Ground-state energy in 9 dimensions of matter with the Riesz repulsion 1/r¹¹

Identical classical particles lie in 9 dimensions at mean density 1, with the pair energy v(r) = 1/r¹¹. Bound e₀, the infimum of the energy per particle e over all periodic configurations, with any cell and any number of particles in it.

Bounds are rounded outwards (lower ones down, upper ones up). Gaps come from the printed bounds.

The potential is a mixture of Gaussians, v = ∫ exp(−τr²) dμ with dμ = τ^(9/2) dτ/Γ(11/2). Each is positive and has a positive transform, so it contributes at least the larger of 0 and [(π/τ)^(9/2) − 1]/2. So split v at τ = π into the narrow part s = Γ(11/2, πr²)/(Γ(11/2) r¹¹) and the wide part w, with ŵ(k) = ∫₀^π (π/τ)^(9/2) exp(−π²k²/τ) dμ. Poisson summation gives
e = b + ½ Σ n s(r) + ½ Σ m ŵ(k),
where n is the mean number of partners at distance r, m ≥ 0 is the Bragg intensity at |k| > 0 (1 for each reciprocal vector of a lattice), and transforms use exp(−2πik·x). Both sums are nonnegative, as in Onsager's argument, so e₀ ≥ b = [ŵ(0) − w(0)]/2 ≈ (10.36257 − 1.8841)/2, which rounds down to 4.23923.

The lowest six of 8 crystals, with both sums taken over all shells and their tails bounded:
crystal | first two r (n) | ½ Σ n s | first two k (m) | ½ Σ m ŵ | e, at most
D₉⁺ | 1.414 (144), 1.5 (256) | 0.85337 | 1.414 (144), 1.5 (256) | 0.30347 | 5.3961
A₉⁺² | 1.344 (90), 1.503 (252) | 1.0531 | 1.331 (90), 1.488 (90) | 0.3473 | 5.6397
A₉⁺⁵ | 1.331 (90), 1.488 (90) | 1.0918 | 1.344 (90), 1.503 (252) | 0.3439 | 5.6750
D₉ | 1.309 (144), 1.852 (2034) | 1.7497 | 1.08 (18), 1.527 (144) | 0.5719 | 6.5609
A₉ | 1.244 (90), 1.76 (1260) | 2.3215 | 1.078 (20), 1.438 (90) | 0.6423 | 7.2031
D₉* | 1.08 (18), 1.527 (144) | 3.2791 | 1.309 (144), 1.852 (2034) | 0.4949 | 8.0133

The sums can't both be small. For any radial Schwartz function g, Σ n g(r) − Σ m ĝ(k) = ĝ(0) − g(0), so g ≤ s and ĝ ≥ −ŵ give Cohn and Kumar's bound e₀ ≥ b + [ĝ(0) − g(0)]/2. One shell, the same in r and k, satisfies this identity for every cubic in x = πr² times e⁻ˣ if 8x² − 78x + 143 = 0 and n = m = eˣ/((4/9)x − 1). The larger root is x = 7.302, so r = 1.5246 and n = 660.6. A cubic can thus gain at most (660.6/2)(0.001947 + 0.0007662), which rounds up to 0.897. With x = πr² and y = πk², the transform takes x, x², x³ times e⁻ˣ to 4.5 − y, 24.75 − 11y + y², 160.875 − 107.25y + 19.5y² − y³ times e⁻ʸ. So
g = (0.438 + 0.126x + 0.21x² − 0.025x³) e⁻ˣ has
ĝ = (2.180625 + 0.24525y − 0.2775y² + 0.025y³) e⁻ʸ.
Interval arithmetic proves both inequalities for this pair, which gains 0.8713125: e₀ ≥ 5.11.

Optimized polynomials, verified in the same way. Gaps are relative to the upper bound. The shells (uncertified) are the first with a weight over 0.001 in the relaxed optimum, the cheapest n, m ≥ 0 that obey Poisson's formula to that degree. No configuration need have them.
degree | r (n) | k (m) | lower bound | gap | seconds
3 | 1.525 (661) | 1.525 (661) | 5.135 | 4.8% | 0.07
7 | 1.474 (437), 2.114 (7732) | 1.474 (437), 2.114 (7732) | 5.3076 | 1.6% | 0.09
11 | 1.464 (402), 2.053 (5143) | 1.464 (402), 2.053 (5143) | 5.3422 | 1.0% | 0.1
19 | 1.461 (391), 2.032 (4417) | 1.46 (391), 2.032 (4417) | 5.3526 | 0.81% | 0.1
31 | 1.46 (390), 2.03 (4348) | 1.46 (390), 2.03 (4348) | 5.3534 | 0.79% | 0.3
So 5.3534 ≤ e₀ ≤ 5.3961.

On the D₉⁺ crystal, the slack n (s − g)/2 or m (ŵ + ĝ)/2 of the last g is shared as 36.5% at r = 1.414, 21.2% at r = 1.5, 1.7% at r = 2, 21.6% at k = 1.414, 14.0% at k = 1.5, 1.6% at k = 2 and 3.4% farther out.

With the g of degree 31, Σ n (s − g) is at most twice the gap of 0.0427 in any configuration at least as good as the best crystal here. For r ≤ 1.15, s − g ≥ 0.088, so a particle averages at most 0.98 partners there, where an ideal gas has 12. For r ≤ 1.3, s − g ≥ 0.0067, so a particle averages at most 13 partners there, where an ideal gas has 35.